Zero-range trimers of two identical ¹⁶⁸Er bosons and one ⁸⁸Sr atom

Two identical ¹⁶⁸Er bosons and one ⁸⁸Sr atom are at rest in the continuum, with orbital angular momentum L = 0. Units are such that ħ²/2m = 11/21 and 1. The ¹⁶⁸Er–⁸⁸Sr pairs alone have zero-range s-wave forces, which act only while the third particle's wave number q is below Λ = 1. The scattering length is a = −50, −100, −3000, ∞, 5000, 100 or 10. Enclose the trimers' energies E = −B.

Bounds and ranges are rounded outwards (lower ends down, upper ends up), with λ rounded up. Percentage excesses and successive ratios come from the printed bounds.

Counting levels. Below the dimer threshold, the number of levels under −B equals the number of eigenvalues above 1 of the Skorniakov–Ter-Martirosian kernel K(q, q′) on 0 < q < Λ (Birman–Schwinger). With k = ħ²/2m, a pair ij and its spectator l have kinetic energy κp² + νq², where κ = kᵢ + kⱼ and ν = kₗ + kᵢkⱼ/κ, and d(q) is the pair's inverse scattering amplitude. Passing a particle k from a pair κ to a pair κ′ contributes w/(π sin φ) times the Legendre function Q₀(z) = artanh(1/z), where sin φ = k/√(κκ′) and w counts the exchanges:
¹⁶⁸Er–⁸⁸Sr has κ = 32/21 and ν ≈ 0.8676, so d(q) = √(0.5693q² + (21/32)B) − 1/a;
w = 1 and sin φ ≈ 0.6562 give K ≈ 0.4850 Q₀[((32/21)q² + (32/21)q′² + B)/(2qq′)]/√(d(q) d(q′)).
These decimals are rounded, and everything is calculated from the unrounded κ, ν and sin φ.

Scale invariance. At B = 1/a = 0 and without the cut-off, K multiplies q^(is − 1/2) by 2w sinh(φs)/[s sin 2φ cosh(πs/2)]. At s = 0 and φ ≈ 0.71584 this becomes 2wφ/sin 2φ, which is at most λ = 1.446. It falls to 1 at s₀ ∈ [0.60795, 0.60796], so when every a is infinite there is an Efimov tower, with energy ratios tending to exp(2π/s₀) ≈ 3.079×10⁴. Since Q₀ is positive and falls as B grows, Schur's test rules out levels below −B if d(q) ≥ λq√(ν/κ) for all q < Λ. Take a = 100, where the threshold is at B ≈ 0.0001524. The worst q is Λ, so B ≤ κ(λΛ√(ν/κ) + 1/a)² − νΛ² ≤ 0.980.

Sharper tests. A trace of K² or K⁴ below 1 also excludes levels. For two-sided bounds, K is interpolated at n Gauss points on each of about 8 panels (more at shallower depths). Analyticity bounds the error in the Hilbert–Schmidt norm by a δ ∝ 3⁻ⁿ, and no eigenvalue moves by more. For the lowest level:
test | B ≥ | B ≤ | its excess over the best lower bound | time
Schur's test | – | 0.980 | 46228% | <0.01 s
tr K² < 1 | – | 0.00383 | 81% | 0.04 s
tr K⁴ < 1 | – | 0.00224 | 5.9% | 0.04 s
n = 7, δ ≈ 0.16 | 0.00044 | 0.013 | 515% | 0.03 s
n = 10, δ ≈ 0.0061 | 0.0019 | 0.0023 | 8.7% | 0.05 s
n = 14, δ ≈ 7.5×10⁻⁵ | 0.002113 | 0.002118 | 0.12% | 0.05 s
n = 19, δ ≈ 3.1×10⁻⁷ | 0.00211536 | 0.00211540 | 0.0019% | 0.1 s
At that level K's largest eigenvalues in size are about 1.000, 0.405, 0.151, 0.058 and 0.024; all but the 1 are slack in the traces. As the depth below threshold shrinks, the three highest eigenvalues rise (uncertified; the trace runs over all, unrounded):
depth | first | second | third | tr K²
0.2 | 0.3671 | 0.0422 | 0.00560 | 0.1366
0.02 | 0.7224 | 0.1896 | 0.0502 | 0.5605
0.002 | 0.9980 | 0.4029 | 0.1502 | 1.185
0.0002 | 1.264 | 0.6545 | 0.2951 | 2.137
2×10⁻⁵ | 1.650 | 0.8846 | 0.4329 | 3.748
2×10⁻⁷ | 2.240 | 1.033 | 0.5292 | 6.453
2×10⁻⁹ | 2.344 | 1.049 | 0.5405 | 6.979

The spectrum, with n = 19 (14 for the last column) and up to five levels. Depths are measured from the threshold.
a | threshold B | depths of the levels | any other is shallower than
−50 | 0 | none found | 9×10⁻¹²
−100 | 0 | none found | 9×10⁻¹²
−3000 | 0 | [0.0006837, 0.0006838] | 9×10⁻¹²
∞ | 0 | [0.00072128, 0.00072130]; [2.3415×10⁻⁸, 2.3417×10⁻⁸] | 9×10⁻¹²
5000 | 6.095×10⁻⁸ | [0.0007440, 0.0007441]; [1.866×10⁻⁷, 1.867×10⁻⁷] | 9×10⁻¹²
100 | 0.0001524 | [0.001962, 0.001964]; [1.631×10⁻⁶, 1.632×10⁻⁶] | 2×10⁻⁸
10 | 0.01524 | [0.01607, 0.01608] | 2×10⁻⁶
At a = ∞ successive ratios lie in [30801, 30806], against the limit of about 3.079×10⁴. At a = −3000 the trimer is Borromean, as no pair binds.